A ring of 19 squares around 1/2 of a flux quantum

A B C D · ·
E ○ F G H ·
I ○ ○ J K L
M N ○ O · ·
P Q R S · ·

A flux f = 1/2 threads the hole ○, and the lettered unit squares are field-free, with Neumann walls. Bound the lowest eigenvalue λ₁ of the continuum magnetic Laplacian.

Bounds, including those on the difference between two levels, are rounded outwards (lower ones down, upper ones up). Gaps and that difference come from the printed bounds.

For an upper bound, let ψ have constant modulus, and let its phase change only across the strips from the hole to the outside: B, E, I, O and R of length 1; CF, MN and NQ of length 2; FGH and JKL of length 3. They cross at right angles in F and N, and add like resistors, to Σ1/length = 43/6, so λ₁ ≤ π²/(19×43/6) ≤ 0.0725.

From below, split ψ into its means on the squares and a remainder, which costs at least π². That gives 1/λ₁ ≤ 1/a + 1/π², where a is the lowest level of the squares' graph Laplacian, with the phase π on QR. Less 0.0357, that matrix has these Gaussian pivots:

square | neighbours | diagonal | pivot
A | B E | 1.9643 | 1.964
B | A C | 1.9643 | 1.455
C | B D F | 2.9643 | 2.277
D | C G | 1.9643 | 1.525
E | A I | 1.9643 | 1.208
F | C G | 1.9643 | 1.366
G | D F H J | 3.9643 | 2.055
H | G K | 1.9643 | 1.478
I | E M | 1.9643 | 1.080
J | G K O | 2.9643 | 2.295
K | H J L | 2.9643 | 1.499
L | K | 0.9643 | 0.297
M | I N P | 2.9643 | 1.976
N | M Q | 1.9643 | 1.458
O | J S | 1.9643 | 0.743
P | M Q | 1.9643 | 1.240
Q | N P R | 2.9643 | 0.756
R | Q S | 1.9643 | 0.641
S | O R | 1.9643 | 0.0020

All 19 are positive, so a > 0.0357 and λ₁ ≥ 0.0355. On Crouzeix–Raviart triangles of diameter h:

h | edges | Liu's bound | linear Ritz | gap/Ritz | time
1 | 130 | 0.0393 | 0.0481 | 18% | 10 ms
1/2 | 488 | 0.0413 | 0.0448 | 7.8% | 30 ms
1/4 | 1888 | 0.0422 | 0.0437 | 3.4% | 50 ms
1/8 | 7424 | 0.04262 | 0.04317 | 1.3% | 0.2 s

Given Liu's bound on a higher level, Lehmann–Goerisch with quartic elements encloses two.

f | graph bound | given | λ₁ | λ₂ | strips' bound
1/12 | 0.00121 | λ₃ ≥ 0.303 | 0.001476 to 0.001477 | 0.1488 to 0.1489 | π²/4902 ≤ 0.00202
1/6 | 0.00487 | λ₃ ≥ 0.322 | 0.005880 to 0.005881 | 0.1330 to 0.1331 | 2π²/2451 ≤ 0.00806
1/4 | 0.0108 | λ₃ ≥ 0.347 | 0.01312 to 0.01313 | 0.1132 to 0.1133 | 3π²/1634 ≤ 0.0182
1/3 | 0.0190 | λ₃ ≥ 0.373 | 0.02299 to 0.02300 | 0.09301 to 0.09302 | 8π²/2451 ≤ 0.0323
5/12 | 0.0287 | λ₃ ≥ 0.393 | 0.03472 to 0.03473 | 0.07460 to 0.07461 | 25π²/4902 ≤ 0.0504
1/2 | 0.0355 | λ₃ ≥ 0.401 | 0.04288 to 0.04289 | 0.06414 to 0.06415 | 6π²/817 ≤ 0.0725

At f = 1/2 they avoid crossing by 0.0212 to 0.0213, and the lower quartic state has these probabilities, in percent and uncertified:

 2.7  4.8  7.4  8.8    ·    ·
 1.1    ○  8.3  9.2  9.9    ·
 0.1    ○    ○  8.8  9.9 10.8
 0.3  0.7    ○  6.9    ·    ·
 0.8  1.4  3.1  5.0    ·    ·